Exactly solvable pieces for the spin-1/2 Heisenberg model on the Shastry–Sutherland lattice with the diagonals of its squares, J = (−1, 1/2, 1)

Spins 1/2 sit on the infinite Shastry–Sutherland lattice with the diagonals of its squares. Its 2D cell has four sites (A1 to A4), and A3(0,−1) is A3 shifted by (0,−1) cells. Each cell's 14 bonds form three symmetry classes:
class 1, J₁ = −1: A1–A3, A1–A3(0,−1), A1–A4, A1–A4(−1,0), A2–A3, A2–A3(1,0), A2–A4, A2–A4(0,1) (making a connected net)
class 2, J₂ = 1/2: A1–A2(−1,0), A3–A4(0,1) (making dimers)
class 3, J₃ = 1: A1–A2, A1–A2(−1,−1), A3–A4, A3–A4(−1,1) (diagonals, making chains)
H = Σ J Sᵢ·Sⱼ counts each bond once, with ħ = 1. Bound the ground-state energy per site, e.

Decimal bounds are rounded outwards (lower ones down, upper ones up). Gaps and percentages come from the printed numbers.

Let cₖ be the mean of ⟨S·S⟩ over class k. The classes have 2, 1/2 and 1 bonds per site, so e = −2c₁ + (1/4)c₂ + c₃. An operator inequality on a small piece, averaged over its symmetry copies, constrains c₁, c₂ and c₃ in any state. Minimizing e under such constraints gives a lower bound. A piece's sites are numbered as listed, and a sum of spins shares its letter with its quantum number.

Single bonds allow −3/4 ≤ c₁, c₂, c₃ ≤ 1/4, so e ≥ −23/16, with the optimum c = (1/4, −3/4, −3/4).

Stars.
(a) On the two-arm star {A1, A2, A2(−1,−1)}, K = S₂+S₃ and T = S₁+K give S₁·K = (1/2)T(T+1) − (1/2)K(K+1) − 3/8, with minimum −1 at (K, T) = (1, 1/2) (next 0 at (0, 1/2), then 1/2 at (1, 3/2)). Its two bonds of class 3 give 2c₃ ≥ −1, which the last optimum's −3/2 violates.
(b) On the three-arm star {A1, A2, A2(−1,0), A2(−1,−1)}, K = S₂+S₃+S₄ and T = S₁+K give S₁·K = (1/2)T(T+1) − (1/2)K(K+1) − 3/8, with minimum −5/4 at (K, T) = (3/2, 1) (next −3/4 at (1/2, 0), then 1/4 at (1/2, 1)). Its bonds 1–3 (class 2) and 1–2, 1–4 (class 3) give c₂ + 2c₃ ≥ −5/4, which the last optimum's −9/4 violates.
By c₁ ≤ 1/4, (a) and (b), e = 2(−c₁) + (1/4)(2c₃) + (1/4)(c₂ + 2c₃) ≥ −1/2 − 1/4 − 5/16 = −17/16, now at c = (1/4, −1/4, −1/2).

Simplices gain nothing, as c = (1/4, −1/4, −1/2) still satisfies both inequalities kept for these pieces: 2c₁ + c₂ ≥ −3/4, from equal weights on the triangle {A1, A3, A2(−1,0)}; and 2c₁ + c₃ ≥ −3/4, from equal weights on the triangle {A1, A2, A4}.

Complete multipartite pieces gain nothing, as c = (1/4, −1/4, −1/2) still satisfies all 4 inequalities kept for these pieces, which aren't listed here.

Pieces with weighted inner bonds.
(c) On the triangle {A1, A3, A4}, K = S₂+S₃ and T = S₁+K give −2S₁·K + S₂·S₃ = −T(T+1) + (3/2)K(K+1), with minimum −3/4 at (K, T) = (0, 1/2) and (1, 3/2) (next 9/4 at (1, 1/2)). Its bonds 1–2, 1–3 (class 1) and 2–3 (class 3), counted with their weights, give −4c₁ + c₃ ≥ −3/4, which the last optimum's −3/2 violates.
By (b) and (c), e = (1/4)(c₂ + 2c₃) + (1/2)(−4c₁ + c₃) ≥ −5/16 − 3/8 = −11/16, now at c = (1/16, −1/4, −1/2).

Trial states give upper bounds.
Put A2 and A4 down and A1 and A3 up in every cell. Then 4 of 8, 2 of 2 and 4 of 4 bonds are antiparallel, so c = (0, −1/4, −1/4) and e ≤ −5/16 = −0.3125.
On each antiparallel bond of class 3, with i up and j down, now apply exp(−2iθ SˣᵢSʸⱼ), and write s = sin θ, u = cos θ. These gates commute, and a partner of spin S shortens a site's mean spin by u^(2S). Summing 2S over a site's partners gives m = 2. With g = uᵐ⁻¹, a gated bond's ⟨S·S⟩ is multiplied by gᵢgⱼ + s(gᵢ + gⱼ), and any other's by u^(2S) for each partner that its ends don't share:
  c₁ = 0
  c₂ = −(1/4)u⁴
  c₃ = −(1/4)u² − (1/2)su
At s = 0.46, c ≈ (0, −0.1554, −0.4013) and e ≤ −0.4401.
Or isolate the bonds {A1, A2} and {A3, A4}, repeated in every cell. Rotation-averaged ground states make all other bonds vanish. So e ≤ (−2 × 3/4)/4 = −3/8 = −0.375.

Each row keeps the pieces above it, except in the last column. Gaps run from the exact fractions above to the −0.4401 of the gated state, relative to its magnitude.
pieces added | inequalities kept for these pieces (the strongest for each left side) | e ≥ | gap | e ≥ from these and single bonds
single bonds | 6 | −1.4375 | 227% | −1.4375
stars | 16 | −1.0625 | 141% | −1.0625
simplices | 2 | −1.0625 | 141% | −1.4375
complete multipartite pieces | 4 | −1.0625 | 141% | −1.4375
pieces with weighted inner bonds | 125 | −0.6875 | 56% | −0.7363
The last column also rests on:
  −4c₁ + c₂ ≥ −3/4, from weights 1 (2–3) and −2 (1–2, 1–3) on the triangle {A1, A4, A3(0,−1)}
  5c₁ + 3c₂ + 6c₃ ≥ −4, from weights 3 (1–2, 1–3, 1–4, 1–5) and 1 (3–4, 3–5) on the 5-site piece {A1, A2(−1,−1), A3, A2, A2(−1,0)}
  for pieces with weighted inner bonds, e = (23/41)(−4c₁ + c₃) + (5/164)(−4c₁ + c₂) + (3/41)(5c₁ + 3c₂ + 6c₃) ≥ −69/164 − 15/656 − 12/41 = −483/656
Of the inequalities kept in all rows together, 140 aren't printed above, as no bound in the table needs them.

So −0.6875 ≤ e ≤ −0.4401. The gated state leaves slack 0.2920 in (b) and 0.3487 in (c). Multiplied by 1/4 and 1/2, that is 30% and 70% of the gap of 0.2474. With e ≤ −0.4401, single bonds and the lettered inequalities force −0.062 ≤ c₁ ≤ 0.249; −0.500 ≤ c₃ ≤ 0.245.

Varying J₃ alone also uses:
  −4c₁ + c₂ ≥ −3/4, as above
The bound is then a broken line:
J₃ | optimal c | e ≥
0 to 1/4 | (1/4, 1/4, 1/4) | −7/16 + (1/4)J₃
1/4 to 1 | (1/12, −5/12, −5/12) | −13/48 − (5/12)J₃
1 to 2 | (1/16, −1/4, −1/2) | −3/16 − (1/2)J₃
From J₃ = 0 to 1/4 the bound equals the energy of the fully polarized state, which is therefore a ground state there.